BC₂¹⁶⁺ as a scalene triangle: a lower bound from the local energy, built term by term

An electron moves around these fixed nuclei, with positions (x, y, z) in bohr:
  1: charge 5 at (−0.09, −0.29, 0)
  2: charge 6 at (0.68, 0.06, 0)
  3: charge 6 at (−0.62, 0.11, 0)
E is the ground-state energy. In atomic units, without the constant repulsion between the nuclei, H = −∇²/2 + V, where V is the sum over the nuclei of −(charge)/(distance from the nucleus). Write Δ for ∇².
A variational calculation with many Gaussians gives E ≈ −31.290 (computed). The task is to prove a lower bound without a basis set.

Terms that are alike share a coefficient, and are written as sums:
  Σ is over all the nuclei
  Σ_A is over nucleus 1
  Σ_B is over nucleus 2
  Σ_C is over nucleus 3
  Σ_K is over the pair (1, 3), 0.66 apart
  Σ_L is over the pair (1, 2), 0.85 apart
  Σ_M is over the pair (2, 3), 1.3 apart
  Σ_T is over the triple (1, 2, 3)
Inside a sum, a, b and d are the electron's distances from the first, second and third nucleus. So |∇a| = 1 and Δa = 2/a, and c = ∇a·∇b is the cosine of the angle between the directions to the two nuclei. Also r² = x² + y² + z².

The local energy of φ = exp(−S) is
  W = Hφ/φ = V + ΔS/2 − |∇S|²/2.
For any state ψ, integration by parts gives ⟨ψ|H − W|ψ⟩ = ∫|∇ψ − ψ∇φ/φ|²/2 ≥ 0, so E ≥ inf W (Barta's inequality). Here S must be finite inside the region. It may have cusps, but no kink across a surface, which would add a delta function to W. W is concave in the coefficients of S, so optimizing them is a convex problem with one constraint for each configuration, and only a few constraints are active. Adding a multiple of f to S changes W at the rate Δf/2 − ∇S·∇f. It can raise the best bound by at most its coefficient times the sum of these rates, weighted by the active constraints' Lagrange multipliers. Limits are for ε → 0⁺. Where W diverges, the constraint is that its leading coefficient is not negative, and the rates are those of that coefficient. The rates use the printed coefficients. Multipliers and optimized values are only computed. The multipliers add up to 1, apart from those where W diverges, and negligible ones are left out. “Proved” means that W ≥ the bound was verified for all configurations by interval arithmetic on boxes, with 1/r as a coordinate far away, and with each pole bounded through its coefficient. Proved bounds are rounded down, and the gaps and their percentages come from the bounds and E as printed.

Start with S = α Σ_A(a) + β Σ_B(a) + γ Σ_C(a), a product of orbitals on all the nuclei. W's poles at the nuclei must not be negative, so α ≥ 5, β ≥ 6 and γ ≥ 6. But far away all the ∇a are parallel, so |∇S|² tends to at least 289, and the best bound is only −289/2. S needs each cusp only near its own nucleus.

Each new term comes from a scan of simple ones, with additive constants sized from the variational calculation. Every candidate in turn is added, with all the coefficients roughly optimized, and one is picked by how close its bound comes to the computed E, with a penalty for a long formula. The other candidates shown are sampled afterwards, favouring those that gain, but leaving out any that beat it or nearly tie. Pairs of the candidates shown are tried too, though some may be skipped. A pair is kept only if it looks clearly better than those tried that include the term picked and have no tiny coefficient. The search also tries dropping a term that it added earlier, or changing any additive constant in it. These tries are reported only when they are adopted.

Round 1. About 330 candidates are tried for a term δf, including these:
  f = ln(Σ(exp(−3a))), for which, with m for the sum, ∇m = Σ((−3 exp(−3a))∇a), Δm = Σ((9 − 6/a) exp(−3a)) and Δf = Δm/m − |∇m|²/m².
  f = ln(Σ_A(exp(−6a)) + 1.5 Σ_B(exp(−6a)) + Σ_C(exp(−6a))).
  f = Σ_M(ln(0.2 + (a − b)²)), Δf = Σ_M(4(a − b)/(a(0.2 + (a − b)²)) − 4(a − b)/(b(0.2 + (a − b)²)) + 4(1 − c)/(0.2 + (a − b)²) + 8(a − b)²(c − 1)/(0.2 + (a − b)²)²).
  f = Σ_M(ln(a² + b²)), Δf = Σ_M(12/(a² + b²) − 4a²/(a² + b²)² − 4b²/(a² + b²)² − 8abc/(a² + b²)²).
With all the coefficients optimized again:
  f | best δ | bound
  ln(Σ(exp(−3a))) | −2.2 | −32.9
  ln(Σ_A(exp(−6a)) + 1.5 Σ_B(exp(−6a)) + Σ_C(exp(−6a))) | −0.94 | −35.2
  Σ_M(ln(0.2 + (a − b)²)) | −1.8 | −77.1
  Σ_M(ln(a² + b²)) | no gain (meaning under about 1% of what is left to gain)
Keep ln(Σ(exp(−3a))), so that S = α Σ_A(a) + β Σ_B(a) + γ Σ_C(a) + δ ln(Σ(exp(−3a))).
With δ = −2.24, γ = 0.37, β = 0.02 and α = −0.2, E ≥ −32.94 is proved, which leaves a gap of 1.7 to the computed E.
At the optimum, the active constraints are:
  (1) (−0.595, 0.101, 0.148), 0.15 from nucleus 3: multiplier 0.84
  (2) (−0.02, −0.45, 0), 0.17 from nucleus 1: multiplier 0.16

Round 2. About 320 candidates are tried for a term ηf, including these:
  f = ln(Σ(exp(−6a))), for which, with m for the sum, ∇m = Σ((−6 exp(−6a))∇a), Δm = Σ((36 − 12/a) exp(−6a)) and Δf = Δm/m − |∇m|²/m².
  f = Σ_L(ln(0.2 + (a − b)²)), Δf = Σ_L(4(a − b)/(a(0.2 + (a − b)²)) − 4(a − b)/(b(0.2 + (a − b)²)) + 4(1 − c)/(0.2 + (a − b)²) + 8(a − b)²(c − 1)/(0.2 + (a − b)²)²).
  f = ln(Σ_A(exp(−5a)) + Σ_B(exp(−5a)) + 2 Σ_C(exp(−5a))).
  f = Σ_L(ln(0.05 + (a − b)²)), Δf = Σ_L(4(a − b)/(a(0.05 + (a − b)²)) − 4(a − b)/(b(0.05 + (a − b)²)) + 4(1 − c)/(0.05 + (a − b)²) + 8(a − b)²(c − 1)/(0.05 + (a − b)²)²).
The rates are left out, because not all their weighted sums are reliable.
With all the coefficients optimized again:
  f | best η | bound
  ln(Σ(exp(−6a))) | −0.30 | −32.37
  Σ_L(ln(0.2 + (a − b)²)) | −0.16 | −32.86
  ln(Σ_A(exp(−5a)) + Σ_B(exp(−5a)) + 2 Σ_C(exp(−5a))) | −0.44 | −32.22
  Σ_L(ln(0.05 + (a − b)²)) | −0.063 | −32.86
Keep ln(Σ_A(exp(−5a)) + Σ_B(exp(−5a)) + 2 Σ_C(exp(−5a))), so that S = α Σ_A(a) + β Σ_B(a) + γ Σ_C(a) + δ ln(Σ(exp(−3a))) + η ln(Σ_A(exp(−5a)) + Σ_B(exp(−5a)) + 2 Σ_C(exp(−5a))).
With η = −0.4, δ = −1.46, γ = 0.4, β = 0.07 and α = −0.1, E ≥ −32.24 is proved, which leaves a gap of 0.95.

Round 3. About 320 candidates are tried for a term ζf, including these:
  f = ln(Σ(a)), for which, with m for the sum, ∇m = Σ((1)∇a), Δm = Σ(2/a) and Δf = Δm/m − |∇m|²/m².
  f = Σ_A(ln(1 + a)), Δf = Σ_A(2/(a(1 + a)) − 1/(1 + a)²).
  f = Σ_A(a²/(1 + a)), Δf = Σ_A(6/(1 + a) − 6a/(1 + a)² + 2a²/(1 + a)³).
  f = Σ_A(ln(0.1 + a)), Δf = Σ_A(2/(a(0.1 + a)) − 1/(0.1 + a)²).
  f = Σ_K(ln(a² + b²)), Δf = Σ_K(12/(a² + b²) − 4a²/(a² + b²)² − 4b²/(a² + b²)² − 8abc/(a² + b²)²).
  f = Σ_K(ln(0.2 + ab)), Δf = Σ_K(2a/(b(0.2 + ab)) + 2b/(a(0.2 + ab)) + 2c/(0.2 + ab) − a²/(0.2 + ab)² − b²/(0.2 + ab)² − 2abc/(0.2 + ab)²).
With all the coefficients optimized again:
  f | best ζ | bound
  ln(Σ(a)) | −0.42 | −32.11
  Σ_A(ln(1 + a)) | −1.1 | −31.96
  Σ_A(a²/(1 + a)) | 0.69 | −31.99
  Σ_A(ln(0.1 + a)) | −0.045 | −32.12
  Σ_K(ln(a² + b²)) | no gain
  Σ_K(ln(0.2 + ab)) | −0.10 | −32.13
Keep Σ_A(ln(1 + a)), so that S = α Σ_A(a) + β Σ_B(a) + γ Σ_C(a) + δ ln(Σ(exp(−3a))) + η ln(Σ_A(exp(−5a)) + Σ_B(exp(−5a)) + 2 Σ_C(exp(−5a))) + ζ Σ_A(ln(1 + a)).
With ζ = −1.1, η = −0.43, δ = −1.42, γ = 0.37, β = 0.07 and α = 0.62, E ≥ −31.99 is proved, which leaves a gap of 0.70.
At the optimum, the active constraints are:
  (1) (−0.67, 0.04, 0.15), 0.17 from nucleus 3: multiplier 0.571
  (2) (−0.08, −0.01, 0), 0.28 from nucleus 1: multiplier 0.39
  (3) (0.77, 0.06, 0), 0.090 from nucleus 2: multiplier 0.03
  (4) (−0.079, −0.302, 0), 0.016 from nucleus 1: multiplier 0.009

Round 4. About 310 candidates are tried for a term κf, including these:
  f = Σ_K(ln(0.05 + (a − b)²)), Δf = Σ_K(4(a − b)/(a(0.05 + (a − b)²)) − 4(a − b)/(b(0.05 + (a − b)²)) + 4(1 − c)/(0.05 + (a − b)²) + 8(a − b)²(c − 1)/(0.05 + (a − b)²)²).
  f = Σ_T(abd/(a + b + d)³).
  f = Σ_C(√(0.05 + a²)), Δf = Σ_C(3/√(0.05 + a²) − a²/((0.05 + a²)√(0.05 + a²))).
  f = 1/Σ(a), for which, with m for the sum, ∇m = Σ((1)∇a), Δm = Σ(2/a) and Δf = 2|∇m|²/m³ − Δm/m².
  f = ln(Σ(exp(−8a))), for which, with m for the sum, ∇m = Σ((−8 exp(−8a))∇a), Δm = Σ((64 − 16/a) exp(−8a)) and Δf = Δm/m − |∇m|²/m².
  f = y²/(0.2 + r²)², Δf = 2/(0.2 + r²)² − 28y²/(0.2 + r²)³ + 24r²y²/(0.2 + r²)⁴.
With all the coefficients optimized again:
  f | rates at (1), (2), (3), (4) | weighted sum | best κ | bound
  Σ_K(ln(0.05 + (a − b)²)) | −5.1, −1.0, −3.2, −160 | −4.8 | −0.0072 | −31.93
  Σ_T(abd/(a + b + d)³) | −0.11, −0.23, 0.23, 8.1 | −0.073 | −1.5 | −31.91
  Σ_C(√(0.05 + a²)) | 0.90, 1.1, −6.1, −4.0 | 0.72 | 0.22 | −31.83
  1/Σ(a) | 1.28, −1.66, 1.87, −21.9 | −0.058 | no gain
  ln(Σ(exp(−8a))) | 3.5, 3.8, −34, −440 | −1.5 | −0.033 | −31.93
  y²/(0.2 + r²)² | 2.6, 25, 1.7, −40 | 11 | 0.011 | −31.89
Keep Σ_C(√(0.05 + a²)), so that S = α Σ_A(a) + β Σ_B(a) + γ Σ_C(a) + δ ln(Σ(exp(−3a))) + η ln(Σ_A(exp(−5a)) + Σ_B(exp(−5a)) + 2 Σ_C(exp(−5a))) + ζ Σ_A(ln(1 + a)) + κ Σ_C(√(0.05 + a²)).
With κ = 0.2, ζ = −1.2, η = −0.4, δ = −1.5, γ = 0.16, β = 0.077 and α = 0.66, E ≥ −31.85 is proved, which leaves a gap of 0.56.
At the optimum, the active constraints are:
  (1) (−0.09, −0.07, 0.19), 0.29 from nucleus 1: multiplier 0.486
  (2) (−0.66, 0.04, 0.19), 0.21 from nucleus 3: multiplier 0.47
  (3) (−0.06, −0.32, 0), 0.042 from nucleus 1: multiplier 0.04
  (4) (0.84, 0.05, 0), 0.16 from nucleus 2: multiplier 0.004
  (5) (ε − 0.62, 0.11, 0), on nucleus 3: εW → γ − 2.59δ − 4.91η − 6 (to three digits), multiplier 0.65

Round 5. About 310 candidates are tried for a term νf, including these:
  f = Σ_B(√(0.05 + a²)), Δf = Σ_B(3/√(0.05 + a²) − a²/((0.05 + a²)√(0.05 + a²))).
  f = Σ_L((a − b)³), Δf = Σ_L(−6a²/b + 30a + 6b²/a − 30b − 12ac + 12bc).
  f = y²/(0.2 + r²)².
  f = Σ_A(1/(0.2 + a²)), Δf = Σ_A(8a²/(0.2 + a²)³ − 6/(0.2 + a²)²).
  f = ln(0.5 Σ_A(exp(−5a)) + Σ_B(exp(−5a)) + Σ_C(exp(−5a))).
  f = x²/(0.2 + r²)², Δf = 2/(0.2 + r²)² − 28x²/(0.2 + r²)³ + 24r²x²/(0.2 + r²)⁴.
With all the coefficients optimized again:
  f | rates at (1), (2), (3), (4), (5) | weighted sum | best ν | bound
  Σ_B(√(0.05 + a²)) | 1.8, −2.0, 2.6, 0.78, 0 | 0.042 | no gain
  Σ_L((a − b)³) | −4.7, 0.81, 22, −9.3, 0 | −1.1 | −0.029 | −31.82
  y²/(0.2 + r²)² | 18, 2.5, −38, 1.3, 0 | 8.4 | 0.012 | −31.76
  Σ_A(1/(0.2 + a²)) | 4.9, 7.2, −61, 9.4, 0 | 3.4 | 0.0043 | −31.82
  ln(0.5 Σ_A(exp(−5a)) + Σ_B(exp(−5a)) + Σ_C(exp(−5a))) | 6.9, 6.8, −78, 3.8, −4.9 | 0.26 | 0.75 | −31.74
  x²/(0.2 + r²)² | 14, 1.7, 15, 4.6, 0 | 8.2 | 0.012 | −31.77
Keep ln(0.5 Σ_A(exp(−5a)) + Σ_B(exp(−5a)) + Σ_C(exp(−5a))), so that S = α Σ_A(a) + β Σ_B(a) + γ Σ_C(a) + δ ln(Σ(exp(−3a))) + η ln(Σ_A(exp(−5a)) + Σ_B(exp(−5a)) + 2 Σ_C(exp(−5a))) + ζ Σ_A(ln(1 + a)) + κ Σ_C(√(0.05 + a²)) + ν ln(0.5 Σ_A(exp(−5a)) + Σ_B(exp(−5a)) + Σ_C(exp(−5a))).
With ν = 0.75, κ = 0.23, ζ = −1.4, η = −1.16, δ = −1.503, γ = 0.087, β = 0.07 and α = 0.76, E ≥ −31.76 is proved, which leaves a gap of 0.47.
At the optimum, the active constraints are:
  (1) (−0.639, 0.022, 0.19), 0.21 from nucleus 3: multiplier 0.62
  (2) (−0.09, 0.01, 0.06), 0.31 from nucleus 1: multiplier 0.3
  (3) (0.86, 0.05, 0), 0.18 from nucleus 2: multiplier 0.05
  (4) (0.18, 0.08, 0), 0.46 from nucleus 1: multiplier 0.03
  (5) (ε − 0.62, 0.11, 0), on nucleus 3: εW → γ − 2.59δ − 4.91η − 4.9ν − 6 (to three digits), multiplier 0.78
  (6) (ε − 0.09, −0.29, 0), on nucleus 1: εW → α − 2.47δ − 4.6η + ζ − 4.54ν − 5 (to three digits), multiplier 0.45

Round 6. About 300 candidates are tried for a term τf, including these:
  f = Σ_M(ab/(a + b)), Δf = Σ_M(2a/(b(a + b)) + 2b/(a(a + b)) + 2c/(a + b) − 2a(2 + c)/(a + b)² − 2b(2 + c)/(a + b)² + 4ab(1 + c)/(a + b)³).
  f = Σ_M(b/(0.2 + a)), Δf = Σ_M(2/(b(0.2 + a)) − 2b/(a(0.2 + a)²) − 2c/(0.2 + a)² + 2b/(0.2 + a)³).
  f = Σ_K((a − b)²), Δf = Σ_K(12 − 4a/b − 4b/a − 4c).
  f = Σ_K((a − b)²/(a + b)²), Δf = Σ_K(4(a − b)/(a(a + b)²) − 4(a − b)/(b(a + b)²) + 4(1 − c)/(a + b)² − 4(a − b)²/(a(a + b)³) − 4(a − b)²/(b(a + b)³) + 12(1 + c)(a − b)²/(a + b)⁴).
  f = ln(Σ_A(exp(−8a)) + Σ_B(exp(−8a)) + 0.03 Σ_C(exp(−8a))).
One more from the sample is left out, because its weighted sum of rates is unreliable.
With all the coefficients optimized again:
  f | rates at (1), (2), (3), (4), (5), (6) | weighted sum | best τ | bound
  Σ_M(ab/(a + b)) | −1.3, 0.0045, −1.6, 0.49, 1.0, 0 | −0.090 | −0.19 | −31.73
  Σ_M(b/(0.2 + a)) | −0.61, 0.47, 18, −1.3, 0.67, 0 | 1.1 | no gain
  Σ_K((a − b)²) | 2.4, 2.6, −0.60, 1.4, −1.3, −1.3 | 0.68 | 0.039 | −31.72
  Σ_K((a − b)²/(a + b)²) | 6.5, 4.0, 0.31, 1.4, −6.0, −6.0 | −2.1 | −0.013 | −31.72
  ln(Σ_A(exp(−8a)) + Σ_B(exp(−8a)) + 0.03 Σ_C(exp(−8a))) | 20, 0.64, 11, 17, −6.9, −8.0 | 4.7 | 0.034 | −31.63
Keep ln(Σ_A(exp(−8a)) + Σ_B(exp(−8a)) + 0.03 Σ_C(exp(−8a))), so that S = α Σ_A(a) + β Σ_B(a) + γ Σ_C(a) + δ ln(Σ(exp(−3a))) + η ln(Σ_A(exp(−5a)) + Σ_B(exp(−5a)) + 2 Σ_C(exp(−5a))) + ζ Σ_A(ln(1 + a)) + κ Σ_C(√(0.05 + a²)) + ν ln(0.5 Σ_A(exp(−5a)) + Σ_B(exp(−5a)) + Σ_C(exp(−5a))) + τ ln(Σ_A(exp(−8a)) + Σ_B(exp(−8a)) + 0.03 Σ_C(exp(−8a))).
With τ = 0.035, ν = 0.94, κ = 0.2, ζ = −1.2, η = −1.25, δ = −1.79, γ = 0.075, β = 0.06 and α = 0.586, E ≥ −31.65 is proved, which leaves a gap of 0.36.

In all, S = 0.586 Σ_A(a) + 0.06 Σ_B(a) + 0.075 Σ_C(a) − 1.79 ln(Σ(exp(−3a))) − 1.25 ln(Σ_A(exp(−5a)) + Σ_B(exp(−5a)) + 2 Σ_C(exp(−5a))) − 1.2 Σ_A(ln(1 + a)) + 0.2 Σ_C(√(0.05 + a²)) + 0.94 ln(0.5 Σ_A(exp(−5a)) + Σ_B(exp(−5a)) + Σ_C(exp(−5a))) + 0.035 ln(Σ_A(exp(−8a)) + Σ_B(exp(−8a)) + 0.03 Σ_C(exp(−8a)))
gives E ≥ −31.65. The gap is 1.2% of the binding energy, −E.